# Onsager's bound, improved by the squares of the random-phase approximation: 5 electrons in 6 orbitals of VCH₂

VCH₂. It lies in the yz plane. Bond lengths in Å: V–C 1.86. We keep 5 electrons in 6 localized ROHF/def2-SVP orbitals of the quartet, and freeze the other 26. Filled in the mean field: 1 = πx(V–C). Half filled: 2 = dxy(V), 3 = s(V), 4 = dyz(V). Empty: 5 = πx*(V–C), 6 = dx²−y²(V).

H = Σ h_pq E_pq + ½ Σ (pq|rs) (E_pq E_rs − δ_qr E_ps), where E_pq = a†_p↑ a_q↑ + a†_p↓ a_q↓. It is defined by these rounded integrals, in millihartree, with h_pq = h_qp and (pq|rs) = (qp|rs) = (rs|pq). Any others are zero.
h11 = −1700, h22 = −2287, h33 = −1488, h44 = −2266, h55 = −1845, h66 = −2225, h15 = −406, h36 = −8
(11|11) = 411, (11|22) = 390, (11|33) = 257, (11|44) = 390, (11|55) = 424, (11|66) = 381, (22|22) = 746, (22|33) = 372, (22|44) = 681, (22|55) = 523, (22|66) = 684, (33|33) = 294, (33|44) = 372, (33|55) = 308, (33|66) = 366, (44|44) = 731, (44|55) = 522, (44|66) = 652, (55|55) = 508, (55|66) = 505, (66|66) = 685
(12|12) = 10, (13|13) = 4, (14|14) = 9, (15|15) = 144, (16|16) = 10, (23|23) = 12, (24|24) = 29, (25|25) = 18, (26|26) = 15, (34|34) = 10, (35|35) = 7, (36|36) = 14, (45|45) = 18, (46|46) = 27, (56|56) = 17
(11|15) = −9, (11|36) = 6, (22|15) = 180, (22|36) = 3, (33|15) = 74, (44|15) = 174, (44|36) = −6, (55|15) = 65, (55|36) = 8, (66|15) = 170, (66|36) = 3
(12|25) = 12, (12|34) = −1, (12|46) = −7, (13|16) = 1, (13|35) = 2, (14|23) = 4, (14|45) = 12, (15|36) = 4, (16|24) = 7, (16|56) = 11, (23|45) = 6, (24|56) = 10, (25|46) = −10, (35|56) = 1

Proved bounds are rounded outwards, the gaps between them come from the printed numbers, and a number after “at most” is rounded up. Means, estimates and other approximate numbers below are rounded one at a time, so a list of them can miss its exact total in the last digit, and one that shows as zero may just be small. The bounds and gains that are used to compare choices come from unrounded coefficients, so a proof with rounded ones can differ from them. Choices that are combined are tuned again together, so their gains do not simply add.

The aim is to bound the lowest energy E of 5 electrons from below, by writing H as nonnegative operators plus a one-electron operator. Write E12 for E_pq with p = 1 and q = 2, n1 = E11, T12 = E12 + E21 and |A|² = A†A.

## The repulsion as a sum of squares

Measure the densities from their mean-field values: δn1 = n1 − 2, δn2 = n2 − 1, δn3 = n3 − 1, δn4 = n4 − 1, δn5 = n5 and δn6 = n6. Let X_pq be δn_p for p = q and T_pq for p < q, and W = ½ Σ (pq|rs) X_pq X_rs, summed over p ≤ q and r ≤ s. Then H − W = Σ h_pq E_pq + J − S. Here J is the mean field's Hartree potential less its Hartree energy, and S = ½ Σ (pr|rq) E_pq is the self-interaction:
J = −5206.5 + 1859 n1 + 2579 n2 + 1552 n3 + 2564 n4 + 2201 n5 + 2464 n6 + 410 T15 + 9 T36
S = 294 n1 + 415 n2 + 170.5 n3 + 412 n4 + 356 n5 + 384 n6 + 46.5 T15 + 2.5 T36

Completing the square in each X in turn (a Cholesky factorization) writes W as a sum of squares of Hermitian operators, whose weights are all positive: δn1 206, δn2 188, δn3 45, δn4 49, δn5 14, δn6 24, T12 5.0, T13 2.0, T14 4.5, T15 19, T16 4.9, T23 5.1, T24 12, T25 1.8, T26 7.5, T34 4.8, T35 3.0, T36 5.6, T45 0.98, T46 11, T56 2.0. Dropping W, as Onsager did, leaves
H ≥ −5206.5 − 135 n1 − 123 n2 − 106.5 n3 − 114 n4 − 145 n6 − 42.5 T15 − 1.5 T36
A one-electron operator is least when the lowest eigenvectors of its matrix are filled with two electrons each. Its eigenvalues, rounded down, are −147.3, −145.1, −123, −114, −106.5 and 12.2, so E ≥ −5206.5 − 2·147.3 − 2·145.1 − 123 = −5914.3. Here and below, weights and slacks are shown rounded, but the weights' signs and the bounds on the eigenvalues were checked in exact arithmetic.

## A trial state

H is small enough to diagonalize numerically, so we use the ground state and its energy to choose a short trial state, allowing up to seven configurations and 26 determinants in all. For an upper bound, mix these configurations, where |2↑↑↑00⟩ means a†_1↑ a†_1↓ a†_2↑ a†_3↑ a†_4↑ acting on the vacuum, and so on:
φ1 = |2↑↑↑00⟩
φ2 = |0↑↑↑20⟩
φ3 = |↑↑↑↓↑0⟩ + |↑↓↑↑↑0⟩ − 2|↓↑↑↑↑0⟩
φ4 = |20↑0↑↑⟩
φ5 = |↑2↑00↑⟩
φ6 = |↑0↑02↑⟩
φ7 = |0↑↑↑02⟩
The determinant |2↑↑↑00⟩ has the energy −2·1700 − 2287 − 1488 − 2266 + 411 + 2·390 + 2·257 + 2·390 + 372 + 681 + 372 − 10 − 4 − 9 − 12 − 29 − 10 = −5605. By the Slater–Condon rules, the lower triangle of ⟨φi|H + 5605|φj⟩ is
φ1: 0
φ2: 144, 419
φ3: 50, −198, 803
φ4: 10, 0, 21, 165
φ5: 7, 0, 10, 12, 195
φ6: 0, −7, 10, −106, 18, 292
φ7: 10, 17, −22, 0, 0, 0, 521
Take ψ = 50 φ1 − 17 φ2 − 5 φ3 − 2 φ4 − φ5 − φ6 − φ7. Then ⟨ψ|H + 5605|ψ⟩ = −163926 and ⟨ψ|ψ⟩ = 2946, so E ≤ −5605 − 163926/2946 ≤ −5660.6.

## Where the slack is

Dropping W treats every X as if it could stay at zero. But in |2↑↑↑00⟩ a transition density T_ia, from an orbital i to an emptier orbital a, has ⟨T_ia²⟩ = n_i − n_a, so the loss should be near ½ Σ (n_i − n_a)(ia|ia) = 0.5·10 + 0.5·4 + 0.5·9 + 144 + 10 + 0.5·18 + 0.5·15 + 0.5·7 + 0.5·14 + 0.5·18 + 0.5·27 = 215. The bounds are in fact about 253.7 apart, of which ⟨W⟩ in ψ is 135.4, and 118.3 is the one-electron operator's mean in ψ above its minimum.

## Squares that nearly vanish on the ground state

The de-excitation E_ia gives zero on the mean-field state, so a square built around it wastes little. With a little T_ia added, w E_ia + c T_ia = (w + c) E_ia + c E_ai has the form of an annihilation operator of the random-phase approximation. For any C = Σ c_pq X_pq and w > 0,
|w E_ia + C|²/w = w E_ai E_ia + ½ (T_ia C + C T_ia) + C²/w + ½ [E_ai − E_ia, C].
The two middle terms come out of W. The commutator is a one-electron operator, by [E_pq, E_rs] = δ_qr E_ps − δ_ps E_rq. The first term has to be paid for by the gap between the two orbitals' levels, which are the coefficients of n_i and n_a in the bound on H above. The operator E_ai E_ia is at most 2, and vanishes if a is empty or i is full, so for any split w = u + v with u, v ≥ 0,
2u (2 − n_i) + 2v n_a − w E_ai E_ia ≥ 0.
Subtracting this from H raises level i by 2u and lowers level a by 2v. For an estimate take C = c T_ia alone. It uses up the term ½ K T_ia² of W, where K = (ia|ia), when c + c²/w = K/2, and its commutator c (n_a − n_i) then gains c for each electron that i has more than a. The levels meet when 2w + 2c reaches their gap Δ, which gives c = KΔ/(2K + 2Δ).

| excitation i → a | K | Δ | c | w | estimated gain |
| --- | --- | --- | --- | --- | --- |
| 1 → 2 | 10 | 12 | 3 | 3 | 3 |
| 1 → 3 | 4 | 28.5 | 2 | 12 | 2 |
| 1 → 4 | 9 | 21 | 3.2 | 7 | 3 |
| 1 → 5 | 144 | 135 | 35 | 33 | 70 |
| 1 → 6 | 10 | −10 | none | none | none |
| 2 → 5 | 18 | 123 | 8 | 54 | 8 |
| 2 → 6 | 15 | −22 | none | none | none |
| 3 → 5 | 7 | 106.5 | 3 | 50 | 3 |
| 3 → 6 | 14 | −38.5 | none | none | none |
| 4 → 5 | 18 | 114 | 8 | 49 | 8 |
| 4 → 6 | 27 | −31 | none | none | none |

Excitations that share an orbital have to share its distance from the Fermi level, so begin with the best set that share none, leaving out any that gains under a tenth as much as the largest. That is 1 → 5 alone, for an estimated gain of 70. Once T_ia² is used up, W can stay positive only if its other terms with T_ia go too. So each further X_pq enters C with about (ia|pq)/(1 + 2c/w), less whatever any other squares already take of that coupling. Since all the levels have to fit around one Fermi level, we take w and its split into u and v from a numerical optimization of every coefficient, and then tune them to suit this rule for C.

For 1 → 5 take u = 0 and v = 19:
38 n5 − 19 E51E15 ≥ 0
|19 E15 + C15|²/19 ≥ 0, with C15 = 28.6 T15 − 2 δn1 + 45 δn2 + 18 δn3 + 43 δn4 + 16 δn5 + 42 δn6 + T36
½ [E51 − E15, C15] = −28.6 n1 + 28.6 n5 − 9 T15

Subtract all these nonnegative operators from H. An exact Cholesky factorization confirms that what remains of W is still a sum of squares. Its terms in the T_ia² are roughly
5.0 T12² + 2.0 T13² + 4.5 T14² + 0.35 T15² + 5.0 T16² + 9.0 T25² + 7.5 T26² + 3.5 T35² + 6.9 T36² + 9.0 T45² + 14 T46²
Dropping it leaves
H ≥ −5206.5 − 106.4 n1 − 123 n2 − 106.5 n3 − 114 n4 − 66.6 n5 − 145 n6 − 33.5 T15 − 1.5 T36
Its eigenvalues, rounded down, are −145.1, −125.5, −123, −114, −106.5 and −47.6, so E ≥ −5206.5 − 2·145.1 − 2·125.5 − 123 = −5870.7.

The lower bound is at most 210.1 below the upper bound. Evaluating each nonnegative part in ψ shows where that slack lies.

| part | slack |
| --- | --- |
| the bound on E51E15 | 5.1 |
| the square for 1 → 5 | 24.9 |
| what remains of W | 69.9 |
| the one-electron part | 110.2 |

## What to add next

- A square for another excitation takes its exchange integral out of W, but competes for the same gaps.
- The bound on E_ai E_ia is loose when both electrons have moved from i to a. Squares of pair operators can put that slack to use. A plain square leaves a loss of K − 2c = K²/(K + Δ), which is roughly twice the pair's true correlation energy, so they should win back about half of that.
- Any sum q of the δn is an integer, so q(q + 1) ≥ 0 and q(q − 1) ≥ 0. Subtracting a multiple of the first spends some of W to lower those orbitals' levels, and of the second to raise them, which can leave more room for u and v.
- A leftover term in T_ia lets the one-electron part mix i and a without paying any repulsion. Centring the squares on another density adds that density's potential, which can cancel the term.

With every coefficient optimized numerically, the inequalities used so far would give about −5867.8. The table has a selection of candidates. Of the other excitations, we try only the five with the largest estimated gains. The last column is how much each candidate would add to that, optimized in the same way (computed, not proved).

| candidate | evidence | gain |
| --- | --- | --- |
| a square for 1 → 2 | what remains of W's T12² term is 6 in ψ, and level 2 is now 17 below level 1 | 0.7 |
| a square for 1 → 4 | what remains of W's T14² term is 5 in ψ, and level 4 is now 8 below level 1 | 4.6 |
| a square for 2 → 5 | what remains of W's T25² term is 9 in ψ, and level 5 is now 56 above level 2 | 0.1 |
| a square for 3 → 5 | what remains of W's T35² term is 3 in ψ, and level 5 is now 40 above level 3 | 1.1 |
| a square for 4 → 5 | what remains of W's T45² term is 9 in ψ, and level 5 is now 47 above level 4 | 2.9 |
| pair squares for 1 → 5 | ½ K²/(K + Δ) ≈ 37.2 | 8.6 |
| a downward shift of levels 1 and 5 | now at −106 and −67 | 0.0 |
| an upward shift of level 2 | now at −123 | 0.0 |
| a downward shift of level 3 | now at −107 | 16.5 |
| an upward shift of level 6 | now at −145 | 44.9 |
| new centres | T15 has the coefficient −34, and level 5 is now 40 above level 1 | 111.9 |

Go through the best candidates in order of gain, keeping each that still adds enough to those already kept, up to three now and two more in a second and last round. What counts as enough is set afresh in each round, from its best gain and the distance to the upper bound. Take new centres, for a bound of about −5755.9. We also tried an upward shift of level 6 on top of that, but the gain was only 5.4.

After that the others would add: a square for 1 → 2, 1.6; a square for 1 → 4, 1.3; a square for 2 → 5, 0.6; a square for 3 → 5, 0.6; a square for 4 → 5, 0.8; pair squares for 1 → 5, 13.0; a downward shift of levels 1 and 5, 0.0; an upward shift of level 2, 0.0; a downward shift of level 3, 0.0; an upward shift of level 6, 5.4.

Take pair squares for 1 → 5 as well, for a bound of about −5742.9.

## The improved proof

Start again from Onsager's form of H, with new weights and with operators D in place of the C. The weights are found as before, and the D follow the same rule as the C. With that rule and the rounding, the proof can fall short of the optimized bound.

With the pair operator P_p = a_p↓ a_p↑, the bound on E_ai E_ia still holds after subtracting 2u |P_i†|² + 2v |P_a|². Put in their place 2u |P_i† + t P_a†|² + 2v |P_a + t P_i|², which nearly vanish if −t is near the amplitude for moving the pair from i to a. Since 2 (P_a†P_i + P_i†P_a) = T_ia² − 2 E_ai E_ia + n_a − n_i, 2|P_i|² ≤ n_i and 2|P_a†|² ≤ 2 − n_a, that gives
2u (2 − n_i) + 2v n_a + ½ s (T_ia² + n_a − n_i) + u t² (2 − n_a) + v t² n_i − w E_ai E_ia ≥ 0,
where s = 2 (u + v) t and w = u + v + s. We round u t² and v t² up.

For 1 → 5 take u = 1, v = 30 and s = 25, so that t ≈ 0.40:
4.4 − 9.6 n1 + 72.3 n5 + 12.5 T15² − 56 E51E15 ≥ 0
|56 E15 + D15|²/56 ≥ 0, with D15 = 36.1 T15 − 4 δn1 + 79 δn2 + 32 δn3 + 76 δn4 + 28 δn5 + 74 δn6 + 2 T36
½ [E51 − E15, D15] = −36.1 n1 + 36.1 n5 − 16 T15

To recentre, replace each X by X − x in the D and in what remains of W, and each E_ia in its square by E_ia − x_ia/2. These squares stay nonnegative, and the commutators don't change. The x are tuned numerically along with the weights, and x_ia tends to have the opposite sign to the leftover coefficient of T_ia:
−0.3 for δn1, −0.28 for δn2, −0.22 for δn4, 0.28 for δn5, 0.52 for δn6, 0.04 for T15, −0.08 for T36
The old squares minus the new ones is linear in the X, and joins the one-electron part. It is Σ (pq|rs) x_pq (X_rs − ½ x_rs) + ½ Σ (w − 2s) x_ia (T_ia − ½ x_ia). That comes to
−79.658 − 2.3 n1 + 33.38 n2 + 16.42 n3 + 24.14 n4 + 18.32 n5 + 54.9 n6 + 26.18 T15 + 1.52 T36

Subtract all these nonnegative operators from H. An exact Cholesky factorization confirms that what remains of W is still a sum of squares. Its terms in the T_ia² are roughly
5.0 T12² + 2.0 T13² + 4.5 T14² + 0.13 T15² + 5.0 T16² + 9.0 T25² + 7.5 T26² + 3.5 T35² + 6.9 T36² + 9.0 T45² + 14 T46²
Dropping it leaves
H ≥ −5290.558 − 91.6 n1 − 89.62 n2 − 90.08 n3 − 89.86 n4 − 90.08 n5 − 90.1 n6 − 0.32 T15 + 0.02 T36
Its eigenvalues, rounded down, are −91.7, −90.2, −90.1, −90.1, −89.9 and −89.7, so E ≥ −5290.558 − 2·91.7 − 2·90.2 − 90.1 = −5744.458.

The lower bound is at most 83.9 below the upper bound. Evaluating each nonnegative part in ψ shows where that slack lies.

| part | slack |
| --- | --- |
| the bound on E51E15 | 2.8 |
| the square for 1 → 5 | 4.5 |
| what remains of W | 75.0 |
| the one-electron part | 1.4 |
| rounding of the total and of the rows above | 0.2 |

## Result

So, rounding outwards, −5744.5 ≤ E ≤ −5660.6 is proved for this Hamiltonian. The window is 83.9 millihartree wide, against the 55.6 by which the upper bound lies below the mean-field determinant. Diagonalizing in floating point gives E ≈ −5662.3, which isn't part of the proof.

# The same method for 6 electrons in 5 orbitals of dichlorosilane

Dichlorosilane (Cl₂H₂Si, SMILES Cl[SiH2]Cl, with its heavy atoms numbered from the left). Bond lengths in Å: Cl1–Si 2.01; Si–H4 1.45. We keep 6 electrons in 5 localized RHF/cc-pVDZ orbitals, and freeze the other 44. Filled in the mean field: 1 = σ(Cl1–Si), 2 = σ(Si–H4), 3 = p(Cl1). Empty: 4 = σ*(Cl1–Si), 5 = σ*(Si–H4). The exchange integrals (pq|pq) listed below are rounded up, to keep the repulsion positive.

H = Σ h_pq E_pq + ½ Σ (pq|rs) (E_pq E_rs − δ_qr E_ps), where E_pq = a†_p↑ a_q↑ + a†_p↓ a_q↓. It is defined by these rounded integrals, in millihartree, with h_pq = h_qp and (pq|rs) = (qp|rs) = (rs|pq). Any others are zero.
h11 = −2864, h22 = −2136, h33 = −2284, h44 = −1725, h55 = −1494, h12 = −82, h13 = 30, h14 = −135, h15 = 3, h23 = 41, h24 = 98, h25 = −47, h34 = −11, h35 = −20, h45 = 149
(11|11) = 634, (11|22) = 264, (11|33) = 462, (11|44) = 414, (11|55) = 290, (22|22) = 601, (22|33) = 204, (22|44) = 301, (22|55) = 500, (33|33) = 514, (33|44) = 324, (33|55) = 226, (44|44) = 361, (44|55) = 310, (55|55) = 463
(12|12) = 5, (13|13) = 49, (14|14) = 72, (15|15) = 12, (23|23) = 2, (24|24) = 20, (25|25) = 113, (34|34) = 13, (35|35) = 9, (45|45) = 26
(11|12) = 12, (11|14) = 61, (11|15) = −17, (11|23) = −12, (11|24) = −30, (11|25) = 41, (11|35) = 10, (11|45) = −43, (22|12) = −3, (22|13) = −16, (22|14) = −40, (22|15) = 31, (22|23) = 12, (22|24) = −1, (22|25) = −75, (22|34) = 7, (22|35) = −23, (33|12) = 4, (33|14) = 81, (33|15) = −21, (33|23) = −7, (33|24) = −21, (33|25) = 22, (33|35) = 32, (33|45) = −32, (44|12) = 7, (44|15) = −2, (44|23) = −5, (44|24) = −7, (44|25) = 40, (44|45) = −11, (55|13) = −11, (55|14) = −37, (55|15) = 24, (55|23) = 7, (55|24) = −4, (55|25) = −57, (55|34) = 4, (55|35) = −19, (55|45) = −1
(12|13) = −5, (12|14) = −5, (12|15) = 4, (12|23) = −2, (12|24) = −6, (12|25) = 11, (12|35) = −1, (12|45) = −7, (13|15) = −5, (13|24) = 5, (13|34) = 15, (13|35) = −4, (13|45) = 11, (14|15) = −17, (14|24) = −1, (14|25) = −10, (14|35) = 16, (14|45) = −8, (15|24) = −5, (15|25) = −4, (15|34) = 4, (15|35) = −5, (15|45) = −6, (23|24) = 3, (23|25) = −9, (23|34) = −1, (23|45) = 3, (24|34) = −2, (24|45) = 18, (25|35) = 5, (25|45) = −6, (34|35) = −3, (34|45) = −1, (35|45) = −2

The aim is to bound the lowest energy E of 6 electrons from below, by writing H as nonnegative operators plus a one-electron operator.

## The repulsion as a sum of squares

Measure the densities from their mean-field values: δn1 = n1 − 2, δn2 = n2 − 2, δn3 = n3 − 2, δn4 = n4 and δn5 = n5. Then H − W = Σ h_pq E_pq + J − S.
J = −7218 + 2720 n1 + 2138 n2 + 2360 n3 + 2078 n4 + 2032 n5 + 26 T12 − 32 T13 + 204 T14 − 14 T15 − 14 T23 − 104 T24 − 24 T25 + 14 T34 + 38 T35 − 150 T45
S = 386 n1 + 370.5 n2 + 293.5 n3 + 246 n4 + 311.5 n5 + 2 T12 − 3.5 T13 + 32 T14 + 3 T15 + 1.5 T23 − 10 T24 − 55 T25 + 0.5 T34 − T35 − 16 T45

Completing the square in each X in turn (a Cholesky factorization) writes W as a sum of squares of Hermitian operators, whose weights are all positive: δn1 317, δn2 246, δn3 89, δn4 27, δn5 15, T12 2.2, T13 21, T14 14, T15 1.4, T23 0.32, T24 4.5, T25 16, T34 1.3, T35 0.68, T45 2.0. Dropping W, as Onsager did, leaves
H ≥ −7218 − 530 n1 − 368.5 n2 − 217.5 n3 + 107 n4 + 226.5 n5 − 58 T12 + 1.5 T13 + 37 T14 − 14 T15 + 25.5 T23 + 4 T24 − 16 T25 + 2.5 T34 + 19 T35 + 15 T45
Its eigenvalues, rounded down, are −551.5, −354.5, −213.8, 107.4 and 229.6, so E ≥ −7218 − 2·551.5 − 2·354.5 − 2·213.8 = −9457.6.

## A trial state

H is small enough to diagonalize numerically, so we use the ground state and its energy to choose a short trial state, allowing up to seven configurations and 26 determinants in all. For an upper bound, mix these configurations, where |022↑↓⟩ means a†_2↑ a†_2↓ a†_3↑ a†_3↓ a†_4↑ a†_5↓ acting on the vacuum, and so on:
φ1 = |22200⟩
φ2 = |20202⟩
φ3 = |02220⟩
φ4 = |↑2↑↓↓⟩ + |↑2↓↑↓⟩ − 2|↑2↓↓↑⟩ − 2|↓2↑↑↓⟩ + |↓2↑↓↑⟩ + |↓2↓↑↑⟩
φ5 = |022↑↓⟩ − |022↓↑⟩
φ6 = |20220⟩
φ7 = |↑↑2↓↓⟩ + |↑↓2↑↓⟩ − 2|↑↓2↓↑⟩ − 2|↓↑2↑↓⟩ + |↓↑2↓↑⟩ + |↓↓2↑↑⟩
The determinant |22200⟩ has the energy −2·2864 − 2·2136 − 2·2284 + 634 + 601 + 514 + 4·264 + 4·462 + 4·204 − 2·5 − 2·49 − 2·2 = −9211. By the Slater–Condon rules, the lower triangle of ⟨φi|H + 9211|φj⟩ is
φ1: 0
φ2: 113, 1310
φ3: 72, 0, 1643
φ4: −96, 0, −30, 19800
φ5: −34, 0, 154, −36, 3924
φ6: 20, 26, 5, 0, 0, 1506
φ7: 60, 18, 18, −432, −396, −42, 17424
Take ψ = 200 φ1 − 17 φ2 − 9 φ3 + φ4 + 2 φ5 − 2 φ6 − φ7. Then ⟨ψ|H + 9211|ψ⟩ = −562567 and ⟨ψ|ψ⟩ = 40406, so E ≤ −9211 − 562567/40406 ≤ −9224.9.

## Where the slack is

Dropping W treats every X as if it could stay at zero. But in |22200⟩ a transition density T_ia, from an orbital i to an emptier orbital a, has ⟨T_ia²⟩ = n_i − n_a, so the loss should be near ½ Σ (n_i − n_a)(ia|ia) = 72 + 12 + 20 + 113 + 13 + 9 = 239. The bounds are in fact about 232.7 apart, of which ⟨W⟩ in ψ is 212.9, and 19.7 is the one-electron operator's mean in ψ above its minimum. Rounding accounts for the remaining 0.1.

## Squares that nearly vanish on the ground state

| excitation i → a | K | Δ | c | w | estimated gain |
| --- | --- | --- | --- | --- | --- |
| 1 → 4 | 72 | 637 | 32.3 | 286 | 65 |
| 1 → 5 | 12 | 756.5 | 6 | 372 | 12 |
| 2 → 4 | 20 | 475.5 | 9.6 | 228 | 19 |
| 2 → 5 | 113 | 595 | 47.5 | 250 | 95 |
| 3 → 4 | 13 | 324.5 | 6 | 156 | 12 |
| 3 → 5 | 9 | 444 | 4.4 | 218 | 9 |

Excitations that share an orbital have to share its distance from the Fermi level, so begin with the best set that share none, leaving out any that gains under a tenth as much as the largest. That is 1 → 4 and 2 → 5, for an estimated gain of 160. Once T_ia² is used up, W can stay positive only if its other terms with T_ia go too. So each further X_pq enters C with about (ia|pq)/(1 + 2c/w), less whatever any other squares already take of that coupling.

For 1 → 4 take u = 180 and v = 0:
720 − 360 n1 − 180 E41E14 ≥ 0
|180 E14 + C14|²/180 ≥ 0, with C14 = 30.4 T14 + 46 δn1 − 31 δn2 + 61 δn3 + δn4 − 29 δn5 − 4 T12 − 13 T15 − T24 − 3.2 T25 + 12 T35 − 6 T45
½ [E41 − E14, C14] = −30.4 n1 + 30.4 n4 + 0.5 T12 + 22.5 T14 + 3 T15 − 2 T24 − 6.5 T45

For 2 → 5 take u = 180 and v = 40:
720 − 360 n2 + 80 n5 − 220 E52E25 ≥ 0
|220 E25 + C25|²/220 ≥ 0, with C25 = 46.1 T25 + 30 δn1 − 53 δn2 + 17 δn3 + 28 δn4 − 41 δn5 + 8 T12 − 4 T14 − 3 T15 − 6 T23 + 4 T35 − 4 T45
½ [E52 − E25, C25] = −46.1 n2 + 46.1 n5 + 1.5 T12 + 4 T15 − 2 T23 + 2 T24 − 6 T25 − 3 T35

Subtract all these nonnegative operators from H. An exact Cholesky factorization confirms that what remains of W is still a sum of squares. Its terms in the T_ia² are roughly
0.39 T14² + 5.0 T15² + 10 T24² + 0.68 T25² + 6.5 T34² + 3.6 T35²
Dropping it leaves
H ≥ −8658 − 139.6 n1 + 37.6 n2 − 217.5 n3 + 76.6 n4 + 100.4 n5 − 60 T12 + 1.5 T13 + 14.5 T14 − 21 T15 + 27.5 T23 + 4 T24 − 10 T25 + 2.5 T34 + 22 T35 + 21.5 T45
Its eigenvalues, rounded down, are −223.4, −159.3, 58.3, 66.8 and 114.8, so E ≥ −8658 − 2·223.4 − 2·159.3 + 2·58.3 = −9306.8.

The lower bound is at most 81.9 below the upper bound.

| part | slack |
| --- | --- |
| the bound on E41E14 | 0.9 |
| the square for 1 → 4 | 7.1 |
| the bound on E52E25 | 3.3 |
| the square for 2 → 5 | 5.3 |
| what remains of W | 53.5 |
| the one-electron part | 11.9 |
| rounding of the total and of the rows above | −0.1 |

## What to add next

With every coefficient optimized numerically, the inequalities used so far would give about −9304.1. The table has a selection of candidates. The last column is how much each candidate would add to that, optimized in the same way (computed, not proved).

| candidate | evidence | gain |
| --- | --- | --- |
| a square for 1 → 5 | what remains of W's T15² term is 10 in ψ, and level 5 is now 240 above level 1 | 10.8 |
| a square for 2 → 4 | what remains of W's T24² term is 19 in ψ, and level 4 is now 39 above level 2 | 12.9 |
| a square for 3 → 4 | what remains of W's T34² term is 13 in ψ, and level 4 is now 294 above level 3 | 11.4 |
| a square for 3 → 5 | what remains of W's T35² term is 7 in ψ, and level 5 is now 318 above level 3 | 10.6 |
| pair squares for 1 → 4 | ½ K²/(K + Δ) ≈ 3.7 | 4.6 |
| pair squares for 2 → 5 | ½ K²/(K + Δ) ≈ 9.0 | 7.9 |
| an upward shift of levels 1 and 4 | now at −140 and 77 | 0.2 |
| a downward shift of levels 2 and 5 | now at 38 and 100 | 0.0 |
| new centres | T15 has the coefficient −21, and level 5 is now 240 above level 1 | 3.8 |

Take a square for 2 → 4, a square for 3 → 4 and a square for 1 → 5, for a bound of about −9268.8.

After that the others would add: a square for 3 → 5, 11.5; pair squares for 1 → 4, 4.6; pair squares for 2 → 5, 8.4; an upward shift of levels 1 and 4, 0.4; a downward shift of levels 2 and 5, 0.0; new centres, 2.7.

Take a square for 3 → 5 and pair squares for 2 → 5 as well, for a bound of about −9248.7.

## The improved proof

Start again from Onsager's form of H, with new weights and with operators D in place of the C.

For 1 → 4 take u = 160 and v = 0:
640 − 320 n1 − 160 E41E14 ≥ 0
|160 E14 + D14|²/160 ≥ 0, with D14 = 29.9 T14 + 44.1 δn1 − 27.8 δn2 + 56.6 δn3 + 0.9 δn4 − 25.9 δn5 − 3.1 T12 − 0.2 T13 − 10.3 T15 − 0.2 T23 − 0.7 T24 − 3.4 T25 + 0.2 T34 + 9.3 T35 − 6.2 T45
½ [E41 − E14, D14] = −29.9 n1 + 29.9 n4 + 0.35 T12 − 0.1 T13 + 21.6 T14 + 3.1 T15 − 1.55 T24 − 0.1 T34 − 5.15 T45

For 2 → 5 take u = 110, v = 51 and s = 41, so that t ≈ 0.13:
443.6 − 239.6 n2 + 120.7 n5 + 20.5 T25² − 202 E52E25 ≥ 0
|202 E25 + D25|²/202 ≥ 0, with D25 = 31 T25 + 32.5 δn1 − 57.4 δn2 + 17.9 δn3 + 30.6 δn4 − 43.8 δn5 + 8.4 T12 − 4.2 T14 − 2.9 T15 − 6.9 T23 − 0.1 T24 + 0.1 T34 + 3.4 T35 − 4.8 T45
½ [E52 − E25, D25] = −31 n2 + 31 n5 + 1.45 T12 + 4.2 T15 − 1.7 T23 + 2.4 T24 − 6.8 T25 − 3.45 T35 − 0.05 T45

For 2 → 4 take u = 36 and v = 0:
144 − 72 n2 − 36 E42E24 ≥ 0
|36 E24 + D24|²/36 ≥ 0, with D24 = 8 T24 − 21.1 δn1 + 0.6 δn2 − 14.9 δn3 − 4.9 δn4 − 1.8 δn5 − 4 T12 + 3.4 T13 − 0.2 T14 − 1.9 T15 + 2.1 T23 − 0.6 T34 + 12 T45
½ [E42 − E24, D24] = −8 n2 + 8 n4 + 0.1 T12 − 2 T14 + 0.3 T23 + 2.75 T24 − 6 T25 + 1.05 T34

For 3 → 4 take u = 40 and v = 0:
160 − 80 n3 − 40 E43E34 ≥ 0
|40 E34 + D34|²/40 ≥ 0, with D34 = 5.5 T34 + 0.1 δn1 + 3.7 δn2 + δn3 − 0.1 δn4 + 1.7 δn5 − 0.3 T12 + 12 T13 + 1.7 T15 − 0.7 T23 − 0.7 T24 − 1.1 T35 − 0.2 T45
½ [E43 − E34, D34] = −5.5 n3 + 5.5 n4 + 6 T14 + 0.35 T23 − 0.35 T24 + 0.55 T34 + 0.1 T35 − 0.55 T45

For 1 → 5 take u = 33 and v = 0:
132 − 66 n1 − 33 E51E15 ≥ 0
|33 E15 + D15|²/33 ≥ 0, with D15 = 4.4 T15 − 9.8 δn1 + 19.3 δn2 − 10.5 δn3 − 1.3 δn4 + 14.3 δn5 + 2.7 T12 − 4.6 T13 − 2.1 T14 + 0.1 T23 − 1.8 T24 − 0.5 T25 + 1.4 T34 − 1.2 T35 − 4.5 T45
½ [E51 − E15, D15] = −4.4 n1 + 4.4 n5 + 0.25 T12 + 0.6 T13 + 2.25 T14 − 12.05 T15 + 1.35 T25 − 2.3 T35 − 1.05 T45

For 3 → 5 take u = 49 and v = 0:
196 − 98 n3 − 49 E53E35 ≥ 0
|49 E35 + D35|²/49 ≥ 0, with D35 = 3.5 T35 + 2.7 δn1 − 14.2 δn2 + 21 δn3 − 1.1 δn4 − 11.7 δn5 − 0.7 T12 − 3.2 T13 + 2.8 T14 − 1.8 T15 + 0.2 T23 + 0.8 T25 − 1.3 T34 − 1.3 T45
½ [E53 − E35, D35] = −3.5 n3 + 3.5 n5 + 0.9 T13 − 1.6 T15 − 0.4 T23 + 0.1 T25 + 0.65 T34 + 16.35 T35 − 0.65 T45

Subtract all these nonnegative operators from H. An exact Cholesky factorization confirms that what remains of W is still a sum of squares. Its terms in the T_ia² are roughly
0.13 T14² + 0.070 T15² + 0.11 T24² + 0.15 T25² + 0.14 T34² + 0.078 T35²
Dropping it leaves
H ≥ −8933.6 − 109.7 n1 − 17.9 n2 − 30.5 n3 + 63.6 n4 + 66.9 n5 − 60.15 T12 + 0.1 T13 + 9.15 T14 − 7.65 T15 + 26.95 T23 + 0.75 T24 − 4.65 T25 + 0.35 T34 + 8.3 T35 + 22.45 T45
Its eigenvalues, rounded down, are −141.8, −40.7, 22.3, 44.3 and 88.1, so E ≥ −8933.6 − 2·141.8 − 2·40.7 + 2·22.3 = −9254.

The lower bound is at most 29.1 below the upper bound.

| part | slack |
| --- | --- |
| the bound on E41E14 | 0.8 |
| the square for 1 → 4 | 7.1 |
| the bound on E52E25 | 0.9 |
| the square for 2 → 5 | 1.5 |
| the bound on E42E24 | 1.1 |
| the square for 2 → 4 | 3.5 |
| the bound on E43E34 | 0.0 |
| the square for 3 → 4 | 1.8 |
| the bound on E51E15 | 0.3 |
| the square for 1 → 5 | 1.8 |
| the bound on E53E35 | 0.0 |
| the square for 3 → 5 | 0.9 |
| what remains of W | 3.1 |
| the one-electron part | 6.4 |
| rounding of the total and of the rows above | −0.1 |

## Result

So −9254.0 ≤ E ≤ −9224.9 is proved for this Hamiltonian. The window is 29.1 millihartree wide, against the 13.9 by which the upper bound lies below the mean-field determinant. Diagonalizing in floating point gives E ≈ −9225.6, which isn't part of the proof.